Sturmian bounds for He₄H₂⁹⁺ as a piece of the face-centred cubic lattice

Nuclei 1–6, of charges 2, 1, 2, 1, 2, 2, are fixed at (0,0,0), (0,1,1), (0,2,0), (1,1,2), (2,0,2) and (2,2,2), in units of 1.2/√2. An electron in ℝ³, at distances r₁, …, r₆ from them, has H = −½Δ − 2/r₁ − 1/r₂ − 2/r₃ − 1/r₄ − 2/r₅ − 2/r₆ in atomic units. We enclose its ground energy E.

Bounds are rounded outwards (lower ones down, upper ones up), and the ratios Mv/v up for E's lower bound and down for its upper one. Gaps and percentages of −E come from the printed bounds.

The point group C₂v makes the sites within {1,3,5,6} and {2,4} equivalent. The table gives the distances Rᵢⱼ, the potential of the other charges Zⱼ, and ⟨H⟩ (rounded up) in each nucleus's own 1s orbital. Distances, overlaps and matrices are shown rounded, but used unrounded.
site | to 1 | to 2 | to 3 | to 4 | to 5 | to 6 | Σ Zⱼ/Rᵢⱼ | 1s energy
1 | 0 | 1.2 | 1.70 | 2.08 | 2.4 | 2.94 | 4.01 | −5.97
2 | 1.2 | 0 | 1.2 | 1.2 | 2.08 | 2.08 | 6.09 | −5.66
Site 1 gives E ≤ −5.97, and merging all 10 units of charge gives E ≥ −50.

In the inner product of −½Δ + k²/2, k/rᵢ = Σₙ Pᵢₙ/n, where Pᵢₙ projects on the n² Sturmians of shell n about site i (hydrogen orbitals, all with exponent k). So H ≥ −k²/2 exactly when K = Σ ZᵢPᵢₙ/n is at most k (Birman–Schwinger). Past shell N, replacing 1/n by 1/(N+1) raises K and gives a lower bound on E, while replacing it by 0 gives an upper bound. As Σₙ Pᵢₙ = 1, either leaves a finite matrix.

For N = 1, K ≤ 5 + ½Σ ZᵢPᵢ₁, and that sum's nonzero eigenvalues are those of Mᵢⱼ = S(Rᵢⱼ)Zⱼ, with the overlap S(R) = (1+kR)e^(−kR). For a positive v, the top one lies between the least and greatest (Mv)ᵢ/vᵢ (Collatz–Wielandt). At k = 6.1, S(1.2) = 0.0055 and the rest are under 0.0005. With v = 1 the greatest ratio is 2.007. So K ≤ 5 + 2.007/2 ≤ 6.1, and E ≥ −18.605.
For the upper bound, K ≥ Σ ZᵢPᵢ₁. At k = 2.4, S(1.2) = 0.218, S(1.70) = 0.086, S(2.08) = 0.041, S(2.4) = 0.021 and S(2.94) = 0.0070. Here are M, with its columns summed over equivalent sites, and a v:
M | 1,3,5,6 | 2,4 | v | Mv/v
1 | 2.229 | 0.259 | 3 | 2.401
2 | 1.035 | 1.218 | 2 | 2.769
So K reaches 2.401 ≥ 2.4, and E ≤ −2.88.

More shells, with k tuned, give these bounds in interval arithmetic. Only functions invariant under C₂v are needed, as the ground state is positive.
N | functions | tail 10/(N+1) | lower | upper | gap/(−E) | time
1 | 2 | 5 | −18.1 | −2.9 | 221% | 20 ms
2 | 9 | 10/3 | −11.0 | −4.0 | 102% | 10 ms
3 | 24 | 5/2 | −8.31 | −5.22 | 45% | 20 ms
4 | 50 | 2 | −7.36 | −6.10 | 18% | 20 ms
6 | 147 | 10/7 | −6.97 | −6.72 | 3.6% | 40 ms
8 | 324 | 10/9 | −6.911 | −6.823 | 1.3% | 0.1 s
12 | 1014 | 10/13 | −6.886 | −6.857 | 0.42% | 1.2 s
15 | 1920 | 5/8 | −6.881 | −6.865 | 0.23% | 4.4 s
From N = 8 to 15 the gap falls like N^−2.7. The upper bound passes site 1's −5.97 by N = 4. An uncertified Ritz calculation in 330 Gaussians gives −6.875.

A cut only misprices the weight beyond it. Here, uncertified, are the N = 15 trial state's weights ⟨Pᵢₙ⟩ in percent, the Gaussians' ⟨1/rᵢ⟩ = −∂E/∂Zᵢ, and the same derivative of the N = 2 lower bound.
site | n=1 | 2 | 3 | 4 | 5 | 6 | n>6 | ⟨1/rᵢ⟩ | at N=2
1 | 10.3 | 13.1 | 19.9 | 21.7 | 15.5 | 10.0 | 9.5 | 0.778 | 2.30
2 | 17.7 | 28.7 | 23.4 | 16.0 | 8.3 | 1.9 | 4.0 | 1.02 | 1.55
So ⟨−½Δ⟩ ≈ −6.875 + 8×0.778 + 2×1.02 ≈ 1.4. Cutting only some sites from 8 shells to 2 drops the lower bound from −6.911 to −9.582 for {1,3,5,6} (39% of −E) and −7.169 for {2,4} (3.8%).

Changing the charge of {2,4}, at N = 8:
charge | E
0.25 | [−5.57, −5.44]
0.5 | [−5.99, −5.86]
0.75 | [−6.43, −6.32]
1 | [−6.911, −6.823]
1.25 | [−7.444, −7.365]
1.5 | [−8.036, −7.957]
E is concave in it, with slope −2⟨1/r₂⟩. So the chords from 1 to 0.25 and 1.5 prove 0.83 ≤ ⟨1/r₂⟩ ≤ 1.22.